Where Temple's bound loses for ¹A′, ³A′ and ³A″ in LiHeH⁴⁺ (isosceles triangle with apex angle 90°, R = 2 bohr)

Two electrons move in the continuum around fixed nuclei: Li and He are each a distance R from H, at an angle of 90°, where R = 2. In atomic units Ĥ = h₁ + h₂ + 1/r₁₂, with h = −∇²/2 − 3/r_Li − 1/r_H − 2/r_He. Energies omit the nuclear repulsion, 2/2 + 3/2 + 6/2.8284 ≈ 4.621. The point group is Cs, with Li at (1.20, 0, 0), H at (−0.46, −1.11, 0) and He at (−1.57, 0.55, 0). In each of the sectors ¹A′ (totally symmetric), ³A′ and ³A″ (transforming like z), the levels are E₀ ≤ E₁ ≤ …, with each multiplet counted once. How is a trial function's residual spread over kinetic energy, and what does weighting it gain?

Bounds are rounded outwards (lower ones and ρ down, upper ones up), and gaps and percentages come from the printed numbers. Gaps, w and w·m are rounded up, and shares of ‖r‖² down.

Certified lower bounds on the levels of h include −5.775 (1a′), −3.650 (2a′), −2.852 (3a′), −2.348 (4a′), −2.308 (1a″), −1.792 (2a″) and −1.495 (3a″). Their sums bound the levels of Ĥ, as the repulsion is positive. Bazley's projection, 1/r₁₂ ≥ (Q r₁₂ Q)⁻¹ with Q spanned by the pairs of 35 orbitals, restores part of it:

sector | some low configurations without repulsion | Bazley's E₀ ≥ | Bazley's E₁ ≥
¹A′ | (1a′)² −11.550, 1a′ 2a′ −9.425, 1a′ 3a′ −8.627 | −9.973 | −9.036
³A′ | 1a′ 2a′ −9.425, 1a′ 3a′ −8.627, 1a′ 4a′ −8.123 | −9.042 | −8.083
³A″ | 1a′ 1a″ −8.083, 1a′ 2a″ −7.567, 1a′ 3a″ −7.270 | −7.502 | −7.113

For a normalized ψ of K symmetrized correlated Gaussians, λ = ⟨Ĥ⟩ is an upper bound and r = (Ĥ − λ)ψ is the residual. If λ < ρ ≤ E₁, then (Ĥ − E₀)(Ĥ − ρ) ≥ 0, which gives Temple's E₀ ≥ λ − ‖r‖²/(ρ − λ). Even with half its kinetic energy, h is certified to stay above −11.9. So with T the electrons' kinetic energy and any s > 0, Ĥ + c ≥ (T + s)/2 for c = 23.8 + s/2. Dividing the product by Ĥ + c discounts the residual's short wavelengths, and gives the weighted bound E₀ ≥ λ − μ(ρ + c)/(ρ − λ) for a certified μ ≥ 2⟨r|(T + s)⁻¹|r⟩. Both norms are rounded up far enough to cover the rounding of λ.

Both norms come from m(t) = ⟨r|exp(−tT)|r⟩, in which kinetic energies above about 1/t are damped: ‖r‖² = m(0), and μ must be at least 2∫exp(−st)m(t)dt over t > 0. That integrand is convex, so trapezoids overestimate it, and any μ ≥ Σ w·m will do. The weight w is exp(−st) times the lengths of the intervals beside t, with 2/s for the unbounded one. Each sector's first table has m for several bases, and that sum for the largest, all rounded up. Its second compares some smaller bases' gaps with their error, estimated by the height δ of their λ above the best one.

¹A′ has ρ = −9.036, s = 5 and c = 26.3:

t | m, K = 16 | m, K = 64 | m, K = 256 | w | w·m
0 | 7.06 | 1.35 | 0.293 | 2.00×10⁻⁷ | 5.86×10⁻⁸
2×10⁻⁷ | not computed | not computed | 0.0357 | 1.00×10⁻⁶ | 3.57×10⁻⁸
1×10⁻⁶ | not computed | not computed | 0.00579 | 4.80×10⁻⁶ | 2.78×10⁻⁸
5×10⁻⁶ | not computed | 0.171 | 0.00163 | 1.90×10⁻⁵ | 3.10×10⁻⁸
2×10⁻⁵ | not computed | 0.0646 | 0.000660 | 9.50×10⁻⁵ | 6.27×10⁻⁸
0.0001 | 1.20 | 0.0212 | 0.000255 | 0.000480 | 1.23×10⁻⁷
0.0005 | 0.357 | 0.00689 | 9.83×10⁻⁵ | 0.00190 | 1.87×10⁻⁷
0.002 | 0.118 | 0.00213 | 3.64×10⁻⁵ | 0.00941 | 3.43×10⁻⁷
0.01 | 0.0276 | 0.000478 | 8.68×10⁻⁶ | 0.0457 | 3.97×10⁻⁷
0.05 | 0.00663 | 9.26×10⁻⁵ | 1.25×10⁻⁶ | 0.148 | 1.85×10⁻⁷
0.2 | 0.00132 | 1.53×10⁻⁵ | 1.42×10⁻⁷ | 0.203 | 2.89×10⁻⁸

The sum is at most 1.48×10⁻⁶. With μ = 1.48×10⁻⁶ and λ = −9.7214236 the gap is 1.48×10⁻⁶·17.264/0.6854236 ≤ 0.0000373, against Temple's 0.293/0.6854236 ≤ 0.428. So E₀ ∈ [−9.7214609, −9.7214236].

K | λ | δ | ‖r‖² | μ | Temple gap/δ | weighted gap/δ
2 | −9.520 | 0.201 | 35.7 | 0.399 | 367 | 71
4 | −9.669 | 0.0524 | 23.1 | 0.111 | 696 | 58
8 | −9.710 | 0.0114 | 12.5 | 0.0189 | 1627 | 42

³A′ has ρ = −8.083, s = 5 and c = 26.3:

t | m, K = 16 | m, K = 64 | m, K = 256 | w | w·m
0 | 8.11 | 1.55 | 0.282 | 1.00×10⁻⁶ | 2.82×10⁻⁷
1×10⁻⁶ | not computed | not computed | 0.0163 | 5.00×10⁻⁶ | 8.15×10⁻⁸
5×10⁻⁶ | not computed | not computed | 0.00423 | 1.90×10⁻⁵ | 8.04×10⁻⁸
2×10⁻⁵ | not computed | 0.172 | 0.00163 | 9.50×10⁻⁵ | 1.55×10⁻⁷
0.0001 | 2.77 | 0.0478 | 0.000628 | 0.000480 | 3.02×10⁻⁷
0.0005 | 0.797 | 0.0139 | 0.000240 | 0.00190 | 4.56×10⁻⁷
0.002 | 0.232 | 0.00479 | 9.40×10⁻⁵ | 0.00941 | 8.85×10⁻⁷
0.01 | 0.0632 | 0.00122 | 2.41×10⁻⁵ | 0.0457 | 1.11×10⁻⁶
0.05 | 0.0137 | 0.000267 | 4.16×10⁻⁶ | 0.148 | 6.16×10⁻⁷
0.2 | 0.00250 | 5.24×10⁻⁵ | 5.89×10⁻⁷ | 0.203 | 1.20×10⁻⁷

The sum is at most 4.09×10⁻⁶. With μ = 4.09×10⁻⁶ and λ = −8.9564662 the gap is 4.09×10⁻⁶·18.217/0.8734662 ≤ 0.0000854, against Temple's 0.282/0.8734662 ≤ 0.323. So E₀ ∈ [−8.9565516, −8.9564662].

K | λ | δ | ‖r‖² | μ | Temple gap/δ | weighted gap/δ
2 | −8.509 | 0.447 | 27.6 | 0.592 | 145 | 57
4 | −8.831 | 0.125 | 21.0 | 0.195 | 225 | 38
8 | −8.925 | 0.0315 | 13.7 | 0.0504 | 517 | 35

³A″ has ρ = −7.113, s = 5 and c = 26.3:

t | m, K = 16 | m, K = 64 | m, K = 256 | w | w·m
0 | 5.15 | 1.27 | 0.457 | 5.00×10⁻⁶ | 2.29×10⁻⁶
5×10⁻⁶ | not computed | not computed | 0.0189 | 2.00×10⁻⁵ | 3.78×10⁻⁷
2×10⁻⁵ | not computed | 0.158 | 0.00852 | 9.50×10⁻⁵ | 8.10×10⁻⁷
0.0001 | 1.20 | 0.0628 | 0.00345 | 0.000480 | 1.66×10⁻⁶
0.0005 | 0.429 | 0.0185 | 0.00133 | 0.00190 | 2.53×10⁻⁶
0.002 | 0.179 | 0.00720 | 0.000559 | 0.00941 | 5.27×10⁻⁶
0.01 | 0.0549 | 0.00204 | 0.000208 | 0.0457 | 9.51×10⁻⁶
0.05 | 0.0150 | 0.000485 | 6.23×10⁻⁵ | 0.148 | 9.23×10⁻⁶
0.2 | 0.00301 | 9.85×10⁻⁵ | 1.36×10⁻⁵ | 0.203 | 2.77×10⁻⁶

The sum is at most 3.45×10⁻⁵. With μ = 3.45×10⁻⁵ and λ = −7.43107 the gap is 3.45×10⁻⁵·19.187/0.31807 ≤ 0.00209, against Temple's 0.457/0.31807 ≤ 1.44. So E₀ ∈ [−7.43316, −7.43107].

K | λ | δ | ‖r‖² | μ | Temple gap/δ | weighted gap/δ
2 | −7.226 | 0.205 | 23.1 | 0.316 | 997 | 262
4 | −7.353 | 0.0781 | 16.5 | 0.0952 | 880 | 97
8 | −7.407 | 0.0241 | 10.1 | 0.0342 | 1425 | 93

At most 2.72 m(t) of ‖r‖² can lie at kinetic energies T < 1/t, so the rest lies higher. That share is shown for the largest basis, using a lower bound on its ‖r‖². The table also gives the factors by which the error and the two norms fall as K grows, and the enclosure's width relative to the ionization energy (the ion's ground energy, from a separate trial function, less this level's upper bound: −5.714 + 9.721 = 4.007 for ¹A′, −5.714 + 8.956 = 3.242 for ³A′, −5.714 + 7.431 = 1.717 for ³A″).

sector | share of ‖r‖² | K | δ falls by | μ by | ‖r‖² by | width | seconds for the largest basis
¹A′ | 1 − 2.72·0.00579/0.292 ≥ 94% at T > 1000000 | 2 → 8 | 18 | 21 | 2.9 | 0.00093% | 28
³A′ | 1 − 2.72·0.0163/0.281 ≥ 84% at T > 1000000 | 2 → 8 | 14 | 12 | 2.0 | 0.0026% | 26
³A″ | 1 − 2.72·0.0189/0.456 ≥ 88% at T > 200000 | 2 → 8 | 8.5 | 9.2 | 2.3 | 0.12% | 40